The magnetization curve of the spin-(1, ½) Heisenberg comb on a J₁–J₂ backbone

Each cell n ∈ ℤ has spins aₙ and bₙ of lengths 1 and ½ (ħ = 1), and

H = H₀ − h Sᶻ_total, with H₀ = Σₙ [aₙ·aₙ₊₁ + aₙ·bₙ + 0.5 aₙ·aₙ₊₂].

Bound M, the ground state's Sᶻ per cell, for h ≥ 0.

Bounds on energies, M and h are rounded outwards (lower ones down, upper ones up). Widths come from the printed bounds.

Let e(h) be the ground-state energy per cell. At h = 2.4, the translates of

K = 0.53 a₁·a₂ + 0.47 a₂·a₃ + 0.7 a₁·b₁ + 0.3 a₂·b₂ + 0.5 a₁·a₃ − 1.06 aᶻ₁ − 0.8 aᶻ₂ − 0.54 aᶻ₃ − 1.81 bᶻ₁ − 0.59 bᶻ₂

add up to H. The lowest sectors of K begin at −2.476 for total Sᶻ = 0 (26 states), −2.900 for 1 (22), −2.9482 for 2 (13) and −2.559 for 3 (5). So e(2.4) ≥ −2.949.

Below, L ≤ e comes in the same way from clusters of up to nine spins, with optimized weights. These are separate certificates, which are not printed, and L(2.4) = −2.773 improves on the bound from K. A matrix-product state with ⟨H₀⟩ ≤ ε and magnetization m (both rounded safely) gives e ≤ U = ε − hm, rounded up. Reversing all spins shows that M ≥ 0 for h > 0. A ground state at h is a trial state at h′, so (h′ − h)M ≤ U(h) − L(h′), and the best h′ on each side gives the last column. A cluster certificate proves M = 1.5 for h > 5.122.

h | ε | m | U | L | proved M
0 | −1.79 | 0 | −1.79 | −1.844 | within ±0.19
0.4 | −1.7563 | 0.1217 | −1.8049 | −1.874 | 0 to 0.32
0.8 | −1.7329 | 0.1666 | −1.8661 | −1.938 | 0.02 to 0.48
1.2 | −1.3753 | 0.4999 | −1.9751 | −2.055 | 0.12 to 0.65
1.6 | −1.3753 | 0.5 | −2.1753 | −2.245 | 0.30 to 0.75
2 | −1.1004 | 0.6524 | −2.4052 | −2.495 | 0.43 to 0.87
2.4 | −0.7006 | 0.8333 | −2.7005 | −2.773 | 0.56 to 0.95
2.8 | −0.7006 | 0.8333 | −3.0338 | −3.094 | 0.67 to 1.03
3.2 | −0.3193 | 0.9605 | −3.3929 | −3.457 | 0.77 to 1.12
3.6 | 0.041 | 1.0664 | −3.798 | −3.851 | 0.88 to 1.21
4 | 0.4175 | 1.1666 | −4.2489 | −4.286 | 0.99 to 1.28
4.4 | 0.5792 | 1.2051 | −4.7232 | −4.762 | 1.09 to 1.35
4.8 | 1.1994 | 1.3401 | −5.233 | −5.265 | 1.18 to 1.42
5.2 | 2 | 1.5 | −5.8 | −5.8 | 1.5

The trial states stay at m ≈ 1/2 (1/3 of saturation) from h = 1.2 to 1.6, but with U − L up to 0.0799 there, M is held only loosely. The trial state at h = 1.6 has, averaged over n, ⟨aᶻₙ⟩ = 0.124, ⟨bᶻₙ⟩ = 0.376, ⟨aₙ·aₙ₊₁⟩ = −1.023, ⟨aₙ·bₙ⟩ = −0.382 and ⟨aₙ·aₙ₊₂⟩ = 0.059.

The trial states stay at m ≈ 5/6 (5/9 of saturation) from h = 2.4 to 2.8, but with U − L up to 0.0725 there, M is held only loosely. The trial state at h = 2.4 has, averaged over n, ⟨aᶻₙ⟩ = 0.364, ⟨bᶻₙ⟩ = 0.469, ⟨aₙ·aₙ₊₁⟩ = −0.689, ⟨aₙ·bₙ⟩ = 0.001 and ⟨aₙ·aₙ₊₂⟩ = −0.024.

At h = 1.6, the rows 1.2 and 2.4 give (−2.055 + 2.1753)/0.4 ≤ M ≤ (−2.1753 + 2.773)/0.8. That interval depends on the cluster (a run of sites in the order a₁, b₁, a₂, …) as follows. The row a₁…a₃ beats the −2.949 of K on the same cluster, because K has simple weights in place of the optimal ones.

best of up to three clusters of each length, by the sum of both L | L(1.2) | L(2.4) | M(1.6) | width, as a part of saturation | time
a₁…a₃ | −2.329 | −2.948 | 0 to 0.97 | 65% | 0.08 s
a₁…b₃ | −2.285 | −2.921 | 0 to 0.94 | 63% | 0.1 s
a₁…a₄ | −2.109 | −2.833 | 0.16 to 0.83 | 45% | 0.6 s
a₁…b₄ | −2.102 | −2.83 | 0.18 to 0.82 | 43% | 0.5 s
first table (up to 9 spins) | −2.055 | −2.773 | 0.30 to 0.75 | 30% | 2 s

The rounded table can't prove an exactly flat plateau, but it limits how wide one can be. A state of magnetization M has ⟨H₀⟩ ≥ L + hM for every row of the first table. To be a ground state it must lie at or below every trial energy, which is possible only between the fields listed here for chosen values of M.

M | ⟨H₀⟩ ≥ | lowest h | highest h
0 | −1.844 | 0 | (−1.7329 + 1.844)/0.1666 ≤ 0.67
1/2 | −1.445 | (−1.445 + 1.7329)/(0.5 − 0.1666) ≥ 0.86 | (−0.7006 + 1.445)/(0.8333 − 0.5) ≤ 2.24
5/6 | −0.76067 | (−0.76067 + 1.1004)/(5/6 − 0.6524) ≥ 1.87 | (0.041 + 0.76067)/(1.0664 − 5/6) ≤ 3.44
1 | −0.251 | (−0.251 + 0.7006)/(1 − 0.8333) ≥ 2.69 | (0.4175 + 0.251)/(1.1666 − 1) ≤ 4.02